Bounds on the lowest ²B₂ and ⁴B₂ levels of three electrons on charges 3/2, 1 and 3/2 (isosceles triangle with apex angle 120°, R = 2.5 bohr)

Three electrons move in the continuum around fixed point charges: X(1) and X(3) are each a distance R from X(2), at an angle of 120°, where R = 2.5. In atomic units Ĥ = h₁ + h₂ + h₃ + 1/r₁₂ + 1/r₁₃ + 1/r₂₃, with h = −∇²/2 − (3/2)/r_X(1) − 1/r_X(2) − (3/2)/r_X(3). Energies omit the Coulomb energy among the centres, 2·(3/2)/2.5 + (9/4)/4.33 ≈ 1.720. The point group is C2v, with X(1) at (0, 2.17, −0.31), X(2) at (0, 0, 0.94) and X(3) at (0, −2.17, −0.31). In each of the sectors ²B₂ (transforming like y) and ⁴B₂, the levels are E₀ ≤ E₁ ≤ …, with each multiplet counted once. Enclose E₀.

Bounds are rounded outwards (lower ones and ρ down, upper ones up). Percentage gaps come from the printed numbers.

The simplest bound unites the centres. With the hydrogen-like g_A = −∇²/2 − 4/r_A, h = (3/8)g_X(1) + (1/4)g_X(2) + (3/8)g_X(3), so dropping the repulsion and filling each g's shells gives at least −18 for doublets (1s² 2s) and −12 for quartets (1s 2s 2p). The states of h below −0.375 are counted by the eigenvalues above 1 of its Birman–Schwinger kernel. Expanding that in 1518 Sturmians, with a bound on the rest, shows that eigenvalue number 30 is at most 0.986, so there are only 29: 12×a₁ + 8×b₂ + 6×b₁ + 3×a₂. Gaussian orbitals |i⟩ approximate those, and 3×b₁ + 5×a₁ + 3×b₂ + a₂ more allow for correlation. Bounds on their residuals prove h ≥ Σ eᵢ|i⟩⟨i| − 0.375(1 − P), where P projects on all 41. These are the main ones used below, with their radius about the centre of charge, their mean inverse distance from each kind of centre (which shows where they sit) and their e:

orbital | √⟨r²⟩ | ⟨1/r_X(1)⟩ | ⟨1/r_X(2)⟩ | e
1a₁ | 2.10 | 0.75 | 0.59 | −1.9627
1b₂ | 2.36 | 0.89 | 0.42 | −1.8679
2a₁ | 2.00 | 0.56 | 1.00 | −1.4881
1b₁ | 2.68 | 0.36 | 0.44 | −1.0359
3a₁ | 2.6 | 0.40 | 0.43 | −1.0335
2b₂ | 3.1 | 0.39 | 0.42 | −0.8630
4a₁ | 3.8 | 0.31 | 0.35 | −0.8347
1a₂ | 3.4 | 0.36 | 0.33 | −0.8136
5a₁ | 3.8 | 0.29 | 0.38 | −0.6901

Without repulsion a configuration has its bare energy, the sum of its e. Bazley's projection restores part of the repulsion: by Cauchy–Schwarz, 1/r₁₂ is at least the operator that is (Q r₁₂ Q)⁻¹ on a set Q of orbital pairs and 0 elsewhere. One use of it is to split Ĥ into pairs, as half the sum of hᵢ + hⱼ + 2/rᵢⱼ. Each term is then above −3.313 (³B₂) as a triplet and −3.318 (¹A₁) as a singlet. That gives (3/4)(−3.313 − 3.318) ≥ −4.974 for doublets, which have on average 3/2 pairs of each kind, and (3/2)(−3.313) ≥ −4.970 for quartets, whose three pairs are all triplets. With the three projected repulsions kept together, a state with an electron outside P is only known to lie above the other two electrons' bound plus that electron's −0.375. That is a ceiling on the bounds, at −3.579 − 0.375 = −3.954 for doublets and −3.565 − 0.375 = −3.940 for quartets. With all pairs in Q, the sectors with the lowest bounds are:

sector | lowest configuration | bare | configurations | E₀ ≥
²B₂ | (1a₁)² 1b₂ | −1.9627 − 1.9627 − 1.8679 = −5.7933 | 5910 | −4.585
²A₁ | 1a₁ (1b₂)² | −1.9627 − 1.8679 − 1.8679 = −5.6985 | 6130 | −4.477
²B₁ | (1a₁)² 1b₁ | −1.9627 − 1.9627 − 1.0359 = −4.9613 | 5570 | −3.973
²A₂ | 1a₁ 1b₂ 1b₁ | −1.9627 − 1.8679 − 1.0359 = −4.8665 | 5350 | ceiling
⁴B₂ | 1a₁ 1b₂ 2a₁ | −1.9627 − 1.8679 − 1.4881 = −5.3187 | 2735 | −4.327
⁴A₂ | 1a₁ 1b₂ 1b₁ | −1.9627 − 1.8679 − 1.0359 = −4.8665 | 2595 | −3.968
⁴A₁ | 1a₁ 1b₂ 2b₂ | −1.9627 − 1.8679 − 0.8630 = −4.6936 | 2725 | ceiling
⁴B₁ | 1a₁ 1b₂ 1a₂ | −1.9627 − 1.8679 − 0.8136 = −4.6442 | 2605 | ceiling

The next bare energies in ²B₂ are 1a₁ 1b₂ 2a₁ at −5.3187, 1a₁ 1b₂ 3a₁ at −4.8641 and 1b₂ (2a₁)² at −4.8441. The next bare energies in ⁴B₂ are 1a₁ 1b₂ 3a₁ at −4.8641, 1a₁ 1b₂ 4a₁ at −4.6653 and 1a₁ 1b₂ 5a₁ at −4.5207. With Q limited to pairs of the lowest orbitals (51 s in all), the ceiling and the first two levels' bounds are:

orbitals | ²B₂ ceiling | E₀ ≥ | E₁ ≥ | ⁴B₂ ceiling | E₀ ≥ | E₁ ≥
2 | −3.965 | −5.065 | −4.845 | −3.951 | −5.065 | −4.610
3 | −3.962 | −4.638 | −4.606 | −3.947 | −4.606 | −4.407
4 | −3.962 | −4.637 | −4.606 | −3.947 | −4.606 | −4.407
6 | −3.960 | −4.631 | −4.405 | −3.945 | −4.405 | −4.369
9 | −3.958 | −4.620 | −4.258 | −3.943 | −4.361 | −4.258
13 | −3.958 | −4.617 | −4.191 | −3.942 | −4.351 | −4.151
29 | −3.956 | −4.611 | −4.181 | −3.942 | −4.345 | −3.955
35 | −3.955 | −4.600 | −4.170 | −3.941 | −4.338 | −3.951
41 | −3.954 | −4.585 | −4.148 | −3.940 | −4.327 | −3.944

For a normalized ψ of K symmetrized correlated Gaussians, λ = ⟨Ĥ⟩ is an upper bound and r = (Ĥ − λ)ψ is the residual. If λ < ρ ≤ E₁, then (Ĥ − E₀)(Ĥ − ρ) ≥ 0, which gives Temple's E₀ ≥ λ − ‖r‖²/(ρ − λ). Even with half its kinetic energy, h is certified to stay above −3.6. So with T the electrons' kinetic energy and any s > 0, Ĥ + c ≥ (T + s)/2 for c = 10.8 + s/2. Dividing the product by Ĥ + c discounts the residual's short wavelengths, and gives the weighted bound E₀ ≥ λ − μ(ρ + c)/(ρ − λ) for a certified μ ≥ 2⟨r|(T + s)⁻¹|r⟩. Both norms are rounded up far enough to cover the rounding of λ.

²B₂ has ρ = −4.148, s = 2 and c = 11.8:

K | λ | ‖r‖² | μ | Temple's bound | weighted bound | seconds
2 | −4.321 | 3.26 | 0.294 | −23.2 | −17.325 | 0.1
4 | −4.430 | 2.70 | 0.147 | −14.01 | −8.419 | 0.3
8 | −4.506 | 2.39 | 0.0786 | −11.19 | −6.187 | 0.7
16 | −4.535 | 1.58 | 0.0301 | −8.62 | −5.131 | 1.7
32 | −4.546 | 0.912 | 0.00948 | −6.84 | −4.729 | 5.1
64 | −4.5500 | 0.490 | 0.00271 | −5.77 | −4.6016 | 18
128 | −4.5510 | 0.288 | 0.000596 | −5.266 | −4.5624 | 75

In the last row ρ − λ = 0.4030, so the weighted bound subtracts 0.000596·7.652/0.4030 ≤ 0.0114.

⁴B₂ has ρ = −3.944, s = 2 and c = 11.8:

K | λ | ‖r‖² | μ | Temple's bound | weighted bound | seconds
2 | −4.180 | 3.26 | 0.180 | −18.0 | −10.172 | 0.3
4 | −4.262 | 2.24 | 0.0684 | −11.31 | −5.952 | 0.5
8 | −4.288 | 1.75 | 0.0330 | −9.38 | −5.042 | 1.2
16 | −4.301 | 1.10 | 0.0117 | −7.39 | −4.559 | 2.8
32 | −4.3063 | 0.643 | 0.00336 | −6.09 | −4.3792 | 6.4
64 | −4.3076 | 0.319 | 0.000724 | −5.185 | −4.3233 | 21
128 | −4.30797 | 0.184 | 0.000158 | −4.814 | −4.31139 | 84

In the last row ρ − λ = 0.36397, so the weighted bound subtracts 0.000158·7.856/0.36397 ≤ 0.00342.

Here are the lower bounds together. In brackets is each one's gap to the best upper bound, relative to the ionization energy (the ion's ground energy, from a separate trial function, less this level's upper bound: −3.572 + 4.551 = 0.979 for ²B₂) and the mean electron repulsion (0.965 for ⁴B₂).

method | ²B₂ | ⁴B₂
united centres | −18 (1374%) | −12 (797%)
bare | −5.7933 (127%) | −5.3187 (105%)
pairs | −4.974 (43%) | −4.970 (69%)
Bazley, 41 orbitals | −4.585 (3.5%) | −4.327 (2.0%)
Temple | −5.266 (73%) | −4.814 (52%)
weighted | −4.5624 (1.2%) | −4.31139 (0.35%)
E₀ ∈ | [−4.5624, −4.5510] | [−4.31139, −4.30797]

⁴B₂ − ²B₂ is in [0.23961, 0.25443], and the first row whose bound on ⁴B₂ proves that order is "Bazley, 41 orbitals". Adding at most 1.720 for the centres puts ²B₂ below −2.831, at least 0.081 below separated centres with one 1s electron on a charge 3/2, one 1s electron on another charge 3/2 and one 1s electron on a charge 1 (−9/8 − 9/8 − 1/2 = −2.75), which is not the only way to break up. Adding at least 1.719 for the centres puts ⁴B₂ above −2.593, at least 0.157 above separated centres with one 1s electron on a charge 3/2, one 1s electron on another charge 3/2 and one 1s electron on a charge 1. The lowest doublet is ²B₂, as the same methods give ²A₁ ≥ −4.477, ²B₁ ≥ −3.973 and at least −3.954 in every other sector. The lowest quartet is ⁴B₂, as the same methods give ⁴A₂ ≥ −3.968 and at least −3.940 in every other sector. The last trial functions have these means, which are not bounds (Σ runs over the electrons or their pairs, and equivalent centres are averaged):

state | kinetic energy | r₁₂ | Σ1/rᵢⱼ | Σ1/r_X(1) | Σ1/r_X(2)
²B₂ | 2.609 | 3.42 | 1.111 | 2.207 | 1.652
⁴B₂ | 3.081 | 3.55 | 0.965 | 2.147 | 1.914